Barta bounds for the 1sσ level of PN²¹⁺ at R = 0.08

An electron in ℝ³ has H = −½Δ − 15/r_A − 7/r_B in atomic units, with A and B fixed 0.08 apart. With ξ = (r_A+r_B)/0.08 and η = (r_B−r_A)/0.08, 1sσ is f(ξ)g(η), where f has no node and g has no node. We enclose its energy E without any integral.

Bounds are rounded outwards (lower ones down, upper ones up). Gaps come from the printed bounds.

The atomic ψ = exp(−15r_A) has Hψ/ψ = −225/2 − 7/r_B, which has no floor. With both cusps, exp(−15r_A − 7r_B) has Hψ/ψ = −137 − 105cos θ, where AB subtends θ at the electron, so −242 ≤ E ≤ −32.

For E = −(625/2)p², 2r_Ar_B(H−E) acts on fg as the sum of
X = −(ξ²−1)∂² − 2ξ∂ + p²(ξ²−1) − 1.76ξ and Y = −(1−η²)∂² + 2η∂ + p²(1−η²) − 0.64η.
X's lowest eigenvalue α and Y's lowest β grow with p and cancel at 1sσ, so α + β ≥ 0 at some p proves E ≥ −(625/2)p². By Barta's inequality they lie within the ranges of Xf/f and Yg/g for positive trial functions.

From below, take p = 0.789, t = (ξ−1)/(ξ+1) in [0,1), and f = (ξ+1)^(0.116) e^(−0.789ξ)h(t). Then Xf/f has the term (1.578×1.116 − 1.76)ξ ≥ 0.001048, and the rest is −0.2990 − 0.0135t − [t(1−t)²h″ + (1 − 4.924t + 0.768t²)h′]/h. Put h = exp(∫v dt) with v = 0.003. That makes the rest
−0.3020 + 0.0013t − 0.0023t² − (9×10⁻⁶)t³,
whose turning and end values are −0.3020 at t = 0, −0.3019 at 0.29 and −0.3030 at 1. Adding the ξ term's 0.001048, α ≥ −0.302.
Put g = exp(∫v dη) with v = 0.336 + 0.169η. Then Yg/g = 0.6225 − 0.64η − 0.6225η² − (1−η²)(0.2819 + 0.1136η + 0.0286η²) + 2η(0.336 + 0.169η)
= 0.3406 − 0.0816η − 0.0312η² + 0.1136η³ + 0.0286η⁴,
whose turning and end values are 0.3060 at η = −1, 0.3619 at −0.43, 0.3078 at 0.53 and 0.3700 at 1. So β ≥ 0.306, α + β ≥ 0.004, and E ≥ −(625/2)(0.789)² ≥ −194.6. Here and below, coefficients are shown rounded, but each step and value uses the exact ones.

From above, take p = 0.77, and f = (ξ+1)^(0.14) e^(−0.77ξ). Then Xf/f has the term (1.54×1.14 − 1.76)ξ ≤ −0.0044, and the rest is −0.356 − 0.020t, which runs from −0.356 at t = 0 to −0.375 at 1. Adding the ξ term's −0.0044, α ≤ −0.36.
Put g = exp(∫v dη) with v = 0.36 + 0.13η. Then Yg/g = 0.593 − 0.64η − 0.593η² − (1−η²)(0.260 + 0.094η + 0.017η²) + 2η(0.36 + 0.13η)
= 0.333 − 0.014η − 0.090η² + 0.094η³ + 0.017η⁴,
whose turning and end values are 0.180 at η = −1, 0.334 at −0.07, 0.315 at 0.63 and 0.340 at 1. So β ≤ 0.34, α + β ≤ −0.02, and E ≤ −(625/2)(0.77)² ≤ −185.2.

At p = 0.789, α's floor −0.302 becomes −0.312 without the coefficient 0.003. At p = 0.789, β's floor 0.306 becomes −0.31 without the coefficient 0.336 and −0.04 without the coefficient 0.169. Without (ξ+1)^(0.116), Xf/f would fall like −0.182ξ and give no bound.

Tuning p and the polynomials in the two exponents, of the listed degrees in t and η, gives these bounds on E. It starts from a fit to the finite-difference results below. The slack is how far the floors lie under α and β at the true p.
degrees | lower | upper | gap/(−E) | slack under α, β | time
0, 0 | −391 | −145 | 129% | 0.01, 1 | 2 ms
0, 1 | −243 | −178 | 34% | 0.01, 0.3 | 30 ms
1, 2 | −193.8 | −188.5 | 2.8% | 0.0004, 0.02 | 60 ms
1, 3 | −191.05 | −190.87 | 0.094% | 0.0004, 0.0005 | 50 ms
2, 4 | −191.01 | −190.89 | 0.063% | 2×10⁻⁵, 0.0005 | 50 ms
3, 6 | −190.9514 | −190.9500 | 0.00073% | 1×10⁻⁶, 6×10⁻⁶ | 60 ms
4, 8 | −190.950641 | −190.950620 | 1.1×10⁻⁵% | <10⁻⁶, <10⁻⁶ | 0.1 s

Finite differences, uncertified, give E ≈ −190.951 and α = −β ≈ −0.3258. At degree 2, the best Yg/g touches its floor at −1.00 (weight 0.19) and 0.53 (weight 0.81), the weights being the Lagrange multipliers of the search for the highest floor. As a distribution these have ⟨η⟩ = 0.24 and ⟨η²⟩ = 0.42, against the true 0.23 and 0.37.